Density-matrix bounds for HBCl⁻ as the orbital space grows

The model geometry is Cs, with these bond lengths in Å: B–Cl 1.93; B–H 1.27. Angle: H–B–Cl 97°. H(M) is the Coulomb Hamiltonian of 10 electrons in the 5 highest filled orbitals of restricted Hartree–Fock/def2-TZVP and the first M − 5 of their MP2 natural virtual orbitals, with 7 inner orbitals (6 a′, 1 a″) kept full. This finite model is defined by its integrals in double precision, and its lower bounds say nothing about the continuum.

Orbitals (Cs labels; main atomic weights; outer means beyond the valence shells):
1 (a′): σ(B–Cl, B–H); B 2s 33%, Cl 3p 32%, H 1s 24%
2 (a′): mixed; Cl 3p 67%, B 2p 19%
3 (a″): Cl 3pπ
4 (a′): nonbonding; Cl 3p 70%, H 1s 13%
5 (a′): on B; B 2p 51%, B 2s 31%
6 (a′): σ*(B–Cl); B 2p 44%, Cl 3p 16%, non-valence 31%
7 (a″): B 2pπ
8 (a′): outer Cl d
9 (a′): outer
10 (a″), 11 (a′): outer Cl d

E(M) is its lowest singlet eigenvalue, in millihartree (mEh) from the Hartree–Fock determinant Φ, at −484.7275 hartree. How tight are the lower bounds at M = 6, 7, 8, 9 and 11, and does a bound for one space hold in the next?

Energy bounds are rounded outwards (lower ones down, upper ones up), and the tabulated MP2, CCSD and CCSD(T) energies towards E. The gaps and percentages that follow come from the printed numbers, and are rounded up where marked ≤.

⟨H⟩ is linear in the one- and two-electron density matrices (the moments), so its minimum under conditions that every state obeys is a lower bound, here certified in interval arithmetic. The minimizing moments are called the optimum. With annihilators a, occupations n = a†a and their total N, ⟨B†B⟩ ≥ 0 for any linear combination B of monomials aa (D), a†a† (Q) or a†a (G). For aaa (T1) or a†aa (T2), the three-electron terms cancel in ⟨B†B + BB†⟩ ≥ 0. The moments are spin-invariant, and obey the sum rules ⟨X(N − 10)⟩ = ⟨XS_z⟩ = 0 for X = 1 or a†a.

The MP2 occupations of orbitals 6 to 11 are 0.027, 0.024, 0.019, 0.018, 0.016, 0.016. Full CI gives the trial states Ψ, which are numerically exact.
M | determinants | totally symmetric singlet functions | distinct moments | E ≤
6 | C(6,5)² = 36 | 16 | 237 | −10.4308
7 | C(7,5)² = 441 | 106 | 365 | −25.9324
8 | C(8,5)² = 3,136 | 616 | 616 | −42.9877
9 | C(9,5)² = 15,876 | 2,744 | 990 | −56.19
11 | C(11,5)² = 213,444 | 30,744 | 2,041 | −102.35

Lower bounds, each with its gap over the correlation energy −E(M) and its seconds (– was not run):
M | DQ | DQG | DQG+T1 | DQG+T1+T2
6 | −10.4309 (≤ 0.00096%, 0.09) | −10.4309 (≤ 0.00096%, 0.2) | −10.4309 (≤ 0.00096%, 0.3) | −10.4309 (≤ 0.00096%, 1.2)
7 | −68.8 (165%, 0.2) | −27.572 (6.3%, 0.4) | −26.624 (2.7%, 0.7) | −25.9475 (0.058%, 4.9)
8 | −199.4 (364%, 0.4) | −50.03 (16%, 0.7) | −46.27 (7.6%, 1.7) | −43.1508 (0.38%, 11)
9 | −343 (510%, 0.9) | −71.13 (27%, 1.5) | −62.26 (11%, 3.6) | –
11 | −1121 (995%, 5.4) | −132.6 (30%, 7.7) | −115.94 (13%, 18) | –
At M = 6 there are only two holes, for which Q is exact.

At M = 7 (moments are uncertified), the DQG optimum violates T1, for example on orbitals 1 [σ(B–Cl, B–H)], 3 [Cl 3pπ], 5 [on B], 6 [σ*(B–Cl)] and 7 [B 2pπ]. Take B₁ = a₅↑a₃↓a₃↑, B₂ = a₆↓a₆↑a₅↑, B₃ = a₇↓a₇↑a₁↑ and B₄ = a₇↓a₇↑a₅↑, with {B₁†, B₃} = {B₂†, B₃} = 0 (braces are anticommutators).
rounded mean of | Ψ | DQG
{B₁†, B₁} = n₃↑n₃↓n₅↑ + (1−n₃↑)(1−n₃↓)(1−n₅↑) = 1 − n₃↑ − n₃↓ − n₅↑ + n₃↑n₃↓ + n₃↑n₅↑ + n₃↓n₅↑ | 0.98548 | 0.98479
{B₂†, B₂} = n₅↑n₆↑n₆↓ + (1−n₅↑)(1−n₆↑)(1−n₆↓) | 0.01013 | 0.01068
{B₃†, B₃} = n₁↑n₇↑n₇↓ + (1−n₁↑)(1−n₇↑)(1−n₇↓) | 0.00797 | 0.00934
{B₄†, B₄} = n₅↑n₇↑n₇↓ + (1−n₅↑)(1−n₇↑)(1−n₇↓) | 0.00511 | 0.00458
{B₁†, B₂} = [n₅↑ + (1−n₅↑)]a†₃↑a†₃↓a₆↓a₆↑ = a†₃↑a†₃↓a₆↓a₆↑ | −0.01903 | −0.02462
{B₁†, B₄} = [n₅↑ + (1−n₅↑)]a†₃↑a†₃↓a₇↓a₇↑ = a†₃↑a†₃↓a₇↓a₇↑ | −0.04288 | −0.04681
{B₂†, B₄} = [n₅↑ + (1−n₅↑)]a†₆↑a†₆↓a₇↓a₇↑ = a†₆↑a†₆↓a₇↓a₇↑ | 0.00491 | 0.00595
{B₃†, B₄} = [n₇↑n₇↓ − (1−n₇↑)(1−n₇↓)]a†₁↑a₅↑ = −(1 − n₇↑ − n₇↓)a†₁↑a₅↑ | −0.00235 | −0.00315
For B = B₁ − 8B₂ + 6B₃ + 18B₄, the last column gives ⟨B†B + BB†⟩ = 0.98479 + 64×0.01068 + 36×0.00934 + 324×0.00458 + 16×0.02462 − 36×0.04681 − 288×0.00595 − 216×0.00315 = −0.19677, against 0.41548 in Ψ. Alone, this 4×4 block gives E ≥ −27.552, closing 1.2% of the gap.

At M = 7, the DQG optimum violates T2, for example on orbitals 1 [σ(B–Cl, B–H)], 2 [mixed], 3 [Cl 3pπ], 4 [nonbonding], 6 [σ*(B–Cl)] and 7 [B 2pπ]. Take B₁ = a†₇↓a₆↑a₁↑, B₂ = a†₇↓a₆↑a₄↑, B₃ = a†₇↓a₆↑a₂↑ and B₄ = a†₆↓a₆↑a₃↑.
rounded mean of | Ψ | DQG
{B₁†, B₁} = n₁↑n₆↑(1−n₇↓) + (1−n₁↑)(1−n₆↑)n₇↓ = n₇↓ + n₁↑n₆↑ − n₁↑n₇↓ − n₆↑n₇↓ | 0.00867 | 0.00687
{B₂†, B₂} = n₄↑n₆↑(1−n₇↓) + (1−n₄↑)(1−n₆↑)n₇↓ | 0.00766 | 0.00644
{B₃†, B₃} = n₂↑n₆↑(1−n₇↓) + (1−n₂↑)(1−n₆↑)n₇↓ | 0.00665 | 0.00527
{B₄†, B₄} = n₃↑n₆↑(1−n₆↓) + (1−n₃↑)(1−n₆↑)n₆↓ | 0.00332 | 0.00209
{B₁†, B₂} = [n₆↑(1−n₇↓) − (1−n₆↑)n₇↓]a†₁↑a₄↑ = (n₆↑ − n₇↓)a†₁↑a₄↑ | 0.00211 | 0.00233
{B₁†, B₃} = [n₆↑(1−n₇↓) − (1−n₆↑)n₇↓]a†₁↑a₂↑ = (n₆↑ − n₇↓)a†₁↑a₂↑ | −0.00201 | −0.00241
{B₁†, B₄} = −[n₆↑ + (1−n₆↑)]a†₁↑a†₆↓a₇↓a₃↑ = −a†₁↑a†₆↓a₇↓a₃↑ | 0.00112 | 0.00177
{B₂†, B₃} = [n₆↑(1−n₇↓) − (1−n₆↑)n₇↓]a†₄↑a₂↑ = (n₆↑ − n₇↓)a†₄↑a₂↑ | 0.00220 | 0.00208
{B₂†, B₄} = −[n₆↑ + (1−n₆↑)]a†₄↑a†₆↓a₇↓a₃↑ = −a†₄↑a†₆↓a₇↓a₃↑ | −0.00080 | −0.00133
{B₃†, B₄} = −[n₆↑ + (1−n₆↑)]a†₂↑a†₆↓a₇↓a₃↑ = −a†₂↑a†₆↓a₇↓a₃↑ | 0.00112 | 0.00190
For B = B₁ − B₂ + B₃ − B₄, the last column gives ⟨B†B + BB†⟩ = 0.00687 + 0.00644 + 0.00527 + 0.00209 − 2×0.00233 − 2×0.00241 − 2×0.00177 − 2×0.00208 − 2×0.00133 − 2×0.00190 = −0.00297, against 0.00758 in Ψ. Alone, this 4×4 block gives E ≥ −27.478, closing 5.7% of the gap.

At M = 8, the DQG optimum violates T1, for example on orbitals 1 [σ(B–Cl, B–H)], 2 [mixed], 4 [nonbonding] and 8 [outer Cl d]. Take B₁ = a₈↑a₂↑a₁↑ and B₂ = a₈↑a₄↑a₂↑.
rounded mean of | Ψ | DQG
{B₁†, B₁} = n₁↑n₂↑n₈↑ + (1−n₁↑)(1−n₂↑)(1−n₈↑) = 1 − n₁↑ − n₂↑ − n₈↑ + n₁↑n₂↑ + n₁↑n₈↑ + n₂↑n₈↑ | 0.0039 | 0.0032
{B₂†, B₂} = n₂↑n₄↑n₈↑ + (1−n₂↑)(1−n₄↑)(1−n₈↑) | 0.0017 | 0.0007
{B₁†, B₂} = −[n₂↑n₈↑ − (1−n₂↑)(1−n₈↑)]a†₁↑a₄↑ = (1 − n₂↑ − n₈↑)a†₁↑a₄↑ | −0.0012 | −0.0020
In the last column the cross term's size exceeds the Cauchy–Schwarz limit √(0.0032×0.0007) = 0.0015. For B = B₁ + 2B₂, ⟨B†B + BB†⟩ = 0.0032 + 4×0.0007 − 4×0.0020 = −0.0020, against 0.0059 in Ψ. Alone, this 2×2 block gains next to nothing.

At M = 8, the DQG optimum violates T2, for example on orbitals 2 [mixed], 4 [nonbonding], 6 [σ*(B–Cl)] and 8 [outer Cl d]. Take B₁ = a†₈↓a₆↑a₄↑, B₂ = a†₆↓a₈↑a₂↑ and B₃ = a†₆↓a₈↑a₄↑, with {B₁†, B₂} = 0.
rounded mean of | Ψ | DQG
{B₁†, B₁} = n₄↑n₆↑(1−n₈↓) + (1−n₄↑)(1−n₆↑)n₈↓ = n₈↓ + n₄↑n₆↑ − n₄↑n₈↓ − n₆↑n₈↓ | 0.0097 | 0.0102
{B₂†, B₂} = n₂↑(1−n₆↓)n₈↑ + (1−n₂↑)n₆↓(1−n₈↑) | 0.0062 | 0.0044
{B₃†, B₃} = n₄↑(1−n₆↓)n₈↑ + (1−n₄↑)n₆↓(1−n₈↑) | 0.0044 | 0.0022
{B₁†, B₃} = −[n₄↑ + (1−n₄↑)]a†₆↑a†₆↓a₈↓a₈↑ = −a†₆↑a†₆↓a₈↓a₈↑ | −0.0039 | −0.0046
{B₂†, B₃} = [(1−n₆↓)n₈↑ − n₆↓(1−n₈↑)]a†₂↑a₄↑ = −(n₆↓ − n₈↑)a†₂↑a₄↑ | −0.0020 | −0.0026
For B = B₁ + B₂ + 2B₃, the last column gives ⟨B†B + BB†⟩ = 0.0102 + 0.0044 + 4×0.0022 − 4×0.0046 − 4×0.0026 = −0.0054, against 0.0099 in Ψ. Alone, this 3×3 block gives E ≥ −49.98, closing 0.7% of the gap.

The best bounds enclose the fall in E at each step. The last two columns name the first trial state that lies below the smaller space's lower bound.
step | at least | at most | undercuts DQG | undercuts DQ
6 → 7 | −10.4309 − (−25.9324) = 15.5015 | −10.4308 − (−25.9475) = 15.5167 | M = 7 | M = 7
7 → 8 | −25.9475 − (−42.9877) = 17.0402 | −25.9324 − (−43.1508) = 17.2184 | M = 8 | M = 11
8 → 9 | −43.1508 − (−56.19) = 13.0392 | −42.9877 − (−62.26) = 19.2723 | M = 9 | none here
9 → 11 | −62.26 − (−102.35) = 40.09 | −56.19 − (−115.94) = 59.75 | M = 11 | none here
So a bound does not carry over: the best one for M = 6, 7, 8 or 9 is provably false in the next space.

Floating-point approximations, and the side of E(M) on which the bounds put them:
M | MP2 | CCSD | CCSD(T)
6 | −7.2 above | −10.4308 undecided | −10.4308 undecided
7 | −19.6 above | −25.55 above | −25.836 above
8 | −35.3 above | −42.41 above | −42.868 above
9 | −46.3 above | −55.47 above | −56.03 above
11 | −86.5 above | −101.41 above | −102.03 above
With all 62 virtual orbitals, MP2 gives −233.6.